Temple's bound or Lehmann's? 7 electrons in 6 orbitals of BS at 4.15 Å

BS, with its nuclei 4.15 Å apart along z. We keep 7 electrons in 6 localized ROHF/cc-pVDZ orbitals of the doublet, and freeze the other 14. Filled in the mean field: 1 = s(B), 2 = px(S), 3 = py(S). Half filled: 4 = pz(B). Empty: 5 = py(B), 6 = pz(S).
H = Σ h_pq E_pq + ½ Σ (pq|rs) (E_pq E_rs − δ_qr E_ps), where E_pq = a†_p↑ a_q↑ + a†_p↓ a_q↓. It is defined by these rounded integrals, in millihartree, with h_pq = h_qp and (pq|rs) = (qp|rs) = (rs|pq). Any others are small, and are set to zero.
h11 = −1862, h22 = −2064, h33 = −2064, h44 = −1626, h55 = −1619, h66 = −2081, h14 = −71, h16 = −5, h35 = 5, h46 = 55
(11|11) = 461, (11|22) = 126, (11|33) = 126, (11|44) = 432, (11|55) = 453, (11|66) = 140, (22|22) = 473, (22|33) = 421, (22|44) = 133, (22|55) = 123, (22|66) = 418, (33|33) = 473, (33|44) = 133, (33|55) = 124, (33|66) = 418, (44|44) = 437, (44|55) = 411, (44|66) = 148, (55|55) = 481, (55|66) = 136, (66|66) = 467
(14|14) = 91, (15|15) = 95, (16|16) = 3, (23|23) = 26, (26|26) = 26, (36|36) = 26, (45|45) = 23, (46|46) = 11
(11|16) = 12, (11|46) = 42, (22|14) = 19, (22|16) = −5, (22|35) = −3, (22|46) = −33, (33|14) = 19, (33|16) = −5, (33|35) = −4, (33|46) = −33, (44|14) = −5, (44|16) = 10, (44|46) = 41, (55|14) = −3, (55|16) = 12, (55|46) = 40, (66|14) = 22, (66|16) = −5, (66|35) = −3, (66|46) = −37
(14|16) = 12, (15|56) = 4, (24|26) = −3, (34|36) = −3, (45|56) = 3

The aim is a narrow proved window on the lowest doublet level of one symmetry. The exact low levels and their states were computed first, by diagonalization. No proof relies on them, but they were used to pose the problem, and help to choose the symmetry, where to start, which bounds to try or keep and when to stop. A ket such as |2u2d0u⟩ is the normalized, spin-adapted configuration with those occupations n1, n2, …, where u and d are single electrons that raise and lower the running spin by ½ (Condon–Shortley phases, creators in orbital order). Numbers are shown rounded, so 0.00 need not be exactly zero, and bounds are rounded outwards. Any number whose inputs aren't all shown comes from unrounded values, and a list of the lowest or largest may stop within a tie.

Setting up
Every term of H conserves the parity of n2 and of n3 + n5. E₁ ≤ E₂ ≤ … are the levels of H on the 49 doublet configurations of 7 electrons with n2 odd and n3 + n5 even.
Measure energies from ⟨2u2d0u|H|2u2d0u⟩ = −8310.5. The mean field of |2u2d0u⟩, F_pq = h_pq + Σ_r n_r [(pq|rr) − ½(pr|rq)], has F11 = −498, F22 = −221.5, F33 = −393, F44 = −93, F55 = 98.5, F66 = −213 and F46 = 34.5, with the rest at most 5.5 in size.
The lowest diagonal energies:
  |2u2d0u⟩ at 0, |2uu0d2⟩ at 8.5, |2u2u0d⟩ at 37, |2ud0u2⟩ at 60.5, |2u2002⟩ at 189.5

A trial state for E₁
Let ψ be the normalized lowest state in a trial space of selected configurations, with the mean μ (an upper bound), the residual r = (H − μ)ψ and the variance σ² = |r|². Select |2u2d0u⟩. Then μ = 0.0 and σ² = 12440. Adding a configuration f, with residual r and Δ = H_ff − μ, should lower μ by the second-order gain √(Δ²/4 + r²) − Δ/2 ≈ r²/Δ. Each addition cancels its share of σ², but brings new residuals.
Candidates to add:
  |2u2200⟩ (pz(S) → pz(B)): r = −55.2, Δ = 429.5, gain 7.0, share 24%
  |2u2u0d⟩: r = 13, Δ = 37, gain 4.1, share 1%
  |0u2d2u⟩ (s(B)² → py(B)²): r = 95, Δ = 513, gain 17, share 73%
Add |2u2200⟩ and |0u2d2u⟩, the best two of these for μ. Then μ = −23.5 and σ² = 1250. If the first level is E and the second is at least β > μ, then ⟨(H − E)(H − β)⟩ ≥ 0 gives Temple's bound E ≥ μ − σ²/(β − μ), whose last term is the loss.

How many states to follow
The eigenvalues θ₁ ≤ θ₂ ≤ … of H in a trial space of selected configurations (Ritz values) bound the levels from above. Their unit vectors φ_k, with the largest coefficient positive, have residuals r_k = (H − θ_k)φ_k outside that space. Select |2u2d0u⟩, |2uu0d2⟩, |2u2u0d⟩, |2u2200⟩, |0u2d2u⟩, |0uu2d2⟩, |2uuudd⟩ and |2uuddu⟩. Their matrix's lower triangle:
  |2u2d0u⟩: 0
  |2uu0d2⟩: 0, 8.5
  |2u2u0d⟩: 13, 0, 37
  |2u2200⟩: −55.2, 0, 88.2, 429.5
  |0u2d2u⟩: 95, 0, 0, 0, 513
  |0uu2d2⟩: 0, 91, 0, 0, 0, 488.5
  |2uuudd⟩: 0, −80.8, 5.8, 0, 0, 14, 426
  |2uuddu⟩: 6.1, 41, 0, 0, 0, −8.5, 12, 343
The lowest Ritz values are −33.7, −28.0, 28.9 and 347.9, and |r₁|² = 2600. As no β can pass θ₂, Temple's bound for φ₁ must lose at least 2600/5.7 = 450. Lehmann's bound is Temple's for m states at once. If level m + 1 is at least β > θ_m, then levels 1 to m are at least the eigenvalues, in order, of the matrix L_kl = θ_k δ_kl − r_k·r_l/√((β − θ_k)(β − θ_l)).
Up to E₅, the exact levels have gaps of over 25 above E₂ and E₄. A proof was sought for each. To show Lehmann's bound, the gap above E₂ was picked, by comparing the results for two or more states. So follow two states.

A lower bound on E₃
Gershgorin's theorem, with positive weights w, comes from a square (w_g c_f ± w_f c_g)² in the amplitudes of each two coupled configurations. Outside a chosen model space, it puts H above the diagonal matrix G_f = H_ff − R_f/w_f, with R_f = Σ |H_fg| w_g over the others outside. If the model space has m configurations, then by min-max level m + 1 is at least the lowest row G_f.
Take |2u2d0u⟩ and |2uu0d2⟩ as the model space. Equal weights give:
  |2u2u0d⟩: 37 − (95 to |0u2u2d⟩ + 88 to |2u2200⟩ + 15 to |0u2202⟩ + 35 to 11 others) = −196
  |2ud0u2⟩: 60.5 − (91 to |0ud2u2⟩ + 78 to |2uduud⟩ + 49.5 to |2ududu⟩ + 35 to 5 others) = −193
  |ududu2⟩: 199 − (101.3 to |uuddu2⟩ + 67.2 to |uuudd2⟩ + 63.7 to |udu2ud⟩ + 165.3 to 13 others) = −198.5
The other 44 rows are at least −83. So E₃ ≥ −199. No weights can lift every row above a configuration's second-order energy, the lowest root of t = H_ff − Σ H_fg²/(H_gg − t), since each neighbour g needs w_g ≥ |H_fg| w_f/(H_gg − t). The lowest root, for |2u2u0d⟩, is t = 37 − 88²/(429.5 − t) − 95²/(550 − t) − 15²/(695.5 − t) − … = 2. The true limit for weights is −1 (computed), the lowest level outside the model space if every coupling is made negative. To reach a target t, start at w = 1 and keep raising each weight to the first whole number above R_f/(H_ff − t).
Take the target t = −5, which bisection finds to be the highest multiple of 5 that weights of up to 99 reach. Six rows fall short, the worst needing 233/42 = 5.5 for |2u2u0d⟩, 254/65.5 = 3.9 for |2ud0u2⟩ and 397/204 = 1.9 for |ududu2⟩. The weights settle at 38 for |2u2u0d⟩; 14 for |2ud0u2⟩; 9 for |2u2200⟩; 8 for |ududu2⟩; 7 for |0u2u2d⟩; 6 for |uuddu2⟩; 2 to 5 for 22 more; 1 elsewhere. For example:
  |2u2u0d⟩: 37 − (88·9 to |2u2200⟩ + 95·7 to |0u2u2d⟩ + 108 to 12 others)/38 = −4
  |2ud0u2⟩: 60.5 − (78·4 to |2uduud⟩ + 91·3 to |0ud2u2⟩ + 289 to 6 others)/14 = −2
So E₃ ≥ −5.

Trial states for E₁
Select |2u2d0u⟩, |2uu0d2⟩, |2u2u0d⟩, |2u2200⟩, |0u2d2u⟩, |0uu2d2⟩, |2uuudd⟩ and |2uuddu⟩, and follow two states. Then θ = (−33.7, −28.0) and |r|² = (2600, 2150). Here φ₁ = 0.87|2u2d0u⟩ − 0.38|2u2u0d⟩ + 0.18|2u2200⟩ + 0.18|2uu0d2⟩ + …; φ₂ = 0.94|2uu0d2⟩ + 0.18|2uuudd⟩ − 0.17|0uu2d2⟩ − 0.17|2u2d0u⟩ + …. With β = −5, L11 = −33.67 − 2600/28.7 = −124, L22 = −28.02 − 2146/23.02 = −121.2 and L12 = −19.0/√(28.7·23.02) = −0.74. Its eigenvalues give E₁ ≥ −125 and E₂ ≥ −122. From here, aim for a window of at most 5 on E₁.
Large residuals:
  |2uu2d0⟩: H_ff = 1319.5, r₁ = −8.4, r₂ = −0.18·161 − 0.11·107 + 0.94·11 − 0.17·3 + … = −30
  |0u2220⟩: H_ff = 973.5, r₁ = 0.18·95 + 0.15·59 = 26, r₂ = −4.9
  |0u2202⟩: H_ff = 695.5, r₁ = 0.87·8.5 + 0.38·15 + 0.18·3 − 0.15·2.1 + … = 14, r₂ = −0.71
  |0u2u2d⟩: H_ff = 550, r₁ = −0.385·95 − 0.15·13 = −38.5, r₂ = 6.3
This step's goal is to bring the window on E₁ below 4.6. Steps of up to five configurations, from a longer list, were tried, but the best of each size falls short of that, so settle for a smaller one. Add |2uu2d0⟩, |0u2220⟩ and |0u2u2d⟩, the best three of these for the window on E₁. Then θ = (−38.0, −28.8) and |r|² = (409, 1300). With β = −5, L11 = −38.0 − 409/33.0 = −50, L22 = −28.8 − 1300/23.8 = −83 and L12 = −107/√(33.0·23.8) = −3.8. Its eigenvalues give E₁ ≥ −84 and E₂ ≥ −50. Choosing by |r₁| gives θ = (−38.3, −28.1), |r|² = (219, 2130), E₁ ≥ −122.
Large residuals:
  |2u2002⟩: H_ff = 189.5, r₁ = 8.0, r₂ = −10
  |2uudud⟩: H_ff = 389, r₁ = −5.6, r₂ = −31
  |uuudd2⟩: H_ff = 329.5, r₁ = 1.4, r₂ = 10
  |uduud2⟩: H_ff = 222, r₁ = 0.90, r₂ = 6.8
  |0u2202⟩: H_ff = 695.5, r₁ = 14, r₂ = −0.01
This step's goal is to bring the window on E₁ below 4.6. Steps of fewer configurations were tried first, but the best of each size falls short of that. Add |2u2002⟩, |2uudud⟩ and |0u2202⟩, the best three of these for the window on E₁. Then θ = (−38.6, −31.7) and |r|² = (138, 251). With β = −5, L11 = −38.58 − 138/33.6 = −42.7, L22 = −31.68 − 251/26.7 = −41.1 and L12 = 7.94/√(33.6·26.7) = 0.27. Its eigenvalues give E₁ ≥ −42.8 and E₂ ≥ −41.1. Choosing by |r₂| gives θ = (−38.4, −31.9), |r|² = (257, 144), E₁ ≥ −46.2.

Result
The states that were shown but not kept give E₂ ≤ −31.9. Here φ₁ = 0.82|2u2d0u⟩ − 0.49|2u2u0d⟩ + 0.20|2u2200⟩ − 0.15|0u2d2u⟩ + …; φ₂ = 0.94|2uu0d2⟩ + 0.19|2uuudd⟩ − 0.17|0uu2d2⟩ − 0.13|2u2d0u⟩ + ….
So E₁ lies in [−42.8, −38.5], a window of 4.3. Also E₂ lies in [−41.1, −31.9]. Diagonalization gives E₁ = −38.9, E₂ = −32.3 and E₃ = 16 (computed). Even with the exact E₂ as β, Temple's bound for φ₁ would lose 138/6.3 = 22.

A second case: 8 electrons in a singlet, with the same Hamiltonian

The aim is a narrow proved window on the lowest singlet level of one symmetry. Again the exact levels and states were used to pose the problem, and help to choose the symmetry, where to start, which bounds to try or keep and when to stop.

Setting up
Every term of H conserves the parity of n2 and of n3 + n5. E₁ ≤ E₂ ≤ … are the levels of H on the 37 singlet configurations of 8 electrons with n2 even and n3 + n5 even.
Measure energies from ⟨22u0d2|H|22u0d2⟩ = −8287. The mean field of |22u0d2⟩ has F11 = −340.5, F22 = 2, F33 = 174.5, F44 = 230.5, F55 = 74.5, F66 = 14, F14 = 27, F35 = −9 and F46 = 34, with the rest at most 3 in size.
The lowest diagonal energies:
  |22u0d2⟩ at 0, |222u0d⟩ at 8, |22udud⟩ at 74, |22uudd⟩ at 134, |222200⟩ at 149, |220202⟩ at 185

A trial state for E₁
Select |22u0d2⟩. Then μ = 0.0 and σ² = 12600.
Candidates to add:
  |22uudd⟩ (pz(S) → pz(B)): r = −45, Δ = 134, gain 14, share 16%
  |22udud⟩: r = −17.7, Δ = 74, gain 4.0, share 2%
  |u2udd2⟩ (s(B) → pz(B)): r = −33, Δ = 359, gain 3.0, share 9%
  |02u2d2⟩ (s(B)² → pz(B)²): r = 91, Δ = 494, gain 16, share 66%
Add |22uudd⟩, |22udud⟩ and |02u2d2⟩, the best three of these for μ. Then μ = −36.79 and σ² = 4040. Choosing by share gives μ = −31.8, σ² = 2100.

How many states to follow
Select |22u0d2⟩, |222u0d⟩, |22udud⟩, |222200⟩, |22uudd⟩, |02u2d2⟩, |22u2d0⟩ and |022u2d⟩. Their matrix's lower triangle:
  |22u0d2⟩: 0
  |222u0d⟩: 0, 8
  |22udud⟩: −17.7, 5.7, 74
  |222200⟩: 0, 59.4, 0, 149
  |22uudd⟩: −45.3, 9.8, −32.9, 0, 134
  |02u2d2⟩: 91, 0, 8.5, 0, 15, 494
  |22u2d0⟩: 11, 0, −85.6, −7.1, −133.5, 3, 767
  |022u2d⟩: 0, 95, 0, 0, 0, 0, 0, 515
The lowest Ritz values are −42.9, −27.5, 52.9, 144.75 and 167.9, and |r₁|² = 1270. As no β can pass θ₂, Temple's bound for φ₁ must lose at least 1270/15.4 = 82.
Up to E₅, the exact levels have gaps of over 25 above E₂ and E₃. A proof was sought only for the one above E₃. So follow three states.

A lower bound on E₄
Bounds on E₄ were sought with three model spaces from a greedy search, and the one below was picked by its result.
Take |22u0d2⟩, |222u0d⟩ and |22udud⟩ as the model space. Equal weights give:
  |22uudd⟩: 134 − (133 to |22u2d0⟩ + 15 to |02u2d2⟩ + 7.8 to |u2dud2⟩ + 13 to 3 others) = −35
  |222200⟩: 149 − (95 to |022220⟩ + 26 to |220202⟩ + 26 to |202202⟩ + 54 to 5 others) = −52
  |220022⟩: 253 − (147.08 to |220u2d⟩ + 91 to |020222⟩ + 26 to |222020⟩ + 67.07 to 4 others) = −78.15
  |202022⟩: 257 − (147 to |202u2d⟩ + 91 to |002222⟩ + 26 to |222020⟩ + 67 to 4 others) = −74
The other 30 rows are at least −2. So E₄ ≥ −79. The lowest root, for |22uudd⟩, is t = 134 − 133²/(767 − t) − 15²/(494 − t) − 7.8²/(219 − t) − … = 106. The true limit for weights is 78 (computed).
Take the target t = 75, which bisection finds to be the highest multiple of 5 that weights of up to 99 reach. Seven rows fall short, the worst needing 169/59 = 2.9 for |22uudd⟩, 201/74 = 2.7 for |222200⟩ and 331/178 = 1.9 for |220022⟩. The weights settle at 41 for |222200⟩; 26 for |220202⟩ and |202202⟩; 22 for |222020⟩; 16 for |220022⟩ and |202022⟩; 11 for |022220⟩; 2 to 7 for 10 more; 1 elsewhere. For example:
  |222200⟩: 149 − (95·11 to |022220⟩ + 26·26 to |220202⟩ + 1261 to 6 others)/41 = 76
  |220202⟩: 185 − (26·41 to |222200⟩ + 26·26 to |202202⟩ + 1056 to 4 others)/26 = 77
So E₄ ≥ 75.

Trial states for E₁
Select |22u0d2⟩, |222u0d⟩, |22udud⟩, |222200⟩, |22uudd⟩, |02u2d2⟩, |22u2d0⟩ and |022u2d⟩, and follow three states. Then θ = (−42.9, −27.5, 52.9) and |r|² = (1270, 5280, 242). Here φ₁ = 0.79|22u0d2⟩ + 0.35|22uudd⟩ − 0.33|222u0d⟩ + 0.31|22udud⟩ + …; φ₂ = 0.87|222u0d⟩ + 0.35|22u0d2⟩ − 0.29|222200⟩ − 0.15|022u2d⟩ + …; φ₃ = 0.81|22udud⟩ − 0.43|22u0d2⟩ + 0.34|22uudd⟩ + 0.17|22u2d0⟩ + …. With β = 75, L11 = −42.88 − 1270/118 = −53.6, L22 = −27.5 − 5280/102.5 = −79, L33 = 52.9 − 241.6/22.1 = 42.0, L12 = 805/√(118·102.5) = 7.3, L13 = 445/√(118·22.1) = 8.7 and L23 = −55.6/√(102.5·22.1) = −1.2. Its eigenvalues give E₁ ≥ −81.1, E₂ ≥ −52.4 and E₃ ≥ 42.7. From here, aim for a window of at most 2 on E₁.
Large residuals:
  |222002⟩: H_ff = 453, r₁ = 5.5, r₂ = −0.87·51 − 0.35·16 − 0.29·11 = −53, r₃ = 1.8
  |u2220d⟩: H_ff = 240, r₁ = 8.3, r₂ = −0.87·22 − 0.29·9.9 = −22, r₃ = −2.3
  |u2udd2⟩: H_ff = 359, r₁ = −0.79·33 + 0.15·27 − 0.35·4.5 − 0.31·0.87 = −24, r₂ = −10, r₃ = 10
  |022220⟩: H_ff = 687, r₁ = 14, r₂ = −0.293·95 − 0.15·66 = −38, r₃ = −5.1
  |022202⟩: H_ff = 973, r₁ = 8.0, r₂ = −0.87·17 + 0.063·16 − 0.29·3 + 0.15·4.2 = −14, r₃ = −2.4
This step's goal is to bring the window on E₁ below 1.8. Steps of up to five configurations were tried, but the best of each size falls short of that, so settle for a smaller one. Add |222002⟩, |u2udd2⟩ and |022220⟩, the best three of these for the window on E₁. Then θ = (−44.7, −35.6, 52.5) and |r|² = (507, 1120, 101). With β = 75, L11 = −44.72 − 507/119.7 = −48.96, L22 = −35.6 − 1120/110.6 = −45.7, L33 = 52.5 − 101/22.5 = 48.0, L12 = 261/√(119.7·110.6) = 2.27, L13 = 134/√(119.7·22.5) = 2.6 and L23 = −26.6/√(110.6·22.5) = −0.53. Its eigenvalues give E₁ ≥ −50.2, E₂ ≥ −44.6 and E₃ ≥ 48.0. Choosing by |r₂| gives θ = (−44.0, −36.5, 52.8), |r|² = (912, 986, 208), E₁ ≥ −52.5.
Large residuals:
  |u2220d⟩: H_ff = 240, r₁ = 9.8, r₂ = −21, r₃ = −2.2
  |u22d02⟩: H_ff = 787, r₁ = −3.9, r₂ = 15, r₃ = −0.01
  |u2dud2⟩: H_ff = 219, r₁ = −15, r₂ = −7.5, r₃ = 4.9
  |022022⟩: H_ff = 929, r₁ = −5.1, r₂ = 17, r₃ = 0.48
This step's goal is to bring the window on E₁ below 1.84. Steps of fewer configurations were tried first, but the best of each size falls short of that. Add |u2220d⟩, |u2dud2⟩ and |022022⟩, the best three of these for the window on E₁. Then θ = (−45.97, −37.65, 52.34) and |r|² = (191, 456, 67.0). With β = 75, L11 = −45.973 − 191.32/120.97 = −47.555, L22 = −37.65 − 456/112.65 = −41.7, L33 = 52.342 − 67.0/22.7 = 49.39, L12 = 142/√(120.97·112.65) = 1.22, L13 = 34.2/√(120.97·22.7) = 0.65 and L23 = −13.1/√(112.65·22.7) = −0.26. Its eigenvalues give E₁ ≥ −47.81, E₂ ≥ −41.46 and E₃ ≥ 49.39. Choosing by |r₂| gives θ = (−45.24, −37.767, 52.49), |r|² = (360, 198, 95.6), E₁ ≥ −48.37.

Result
The states that were shown but not kept give E₂ ≤ −37.76. Here φ₁ = 0.75|22u0d2⟩ − 0.43|222u0d⟩ + 0.34|22uudd⟩ + 0.29|22udud⟩ + …; φ₂ = 0.81|222u0d⟩ + 0.44|22u0d2⟩ − 0.29|222200⟩ − 0.15|022u2d⟩ + …; φ₃ = 0.81|22udud⟩ − 0.42|22u0d2⟩ + 0.35|22uudd⟩ + 0.17|22u2d0⟩ + ….
So E₁ lies in [−47.81, −45.97], a window of 1.84. Also E₂ lies in [−41.46, −37.76] and E₃ lies in [49.39, 52.35]. Diagonalization gives E₁ = −46.45, E₂ = −38.41, E₃ = 52.12 and E₄ = 131 (computed). Even with the exact E₂ as β, Temple's bound for φ₁ would lose 191/7.6 = 25.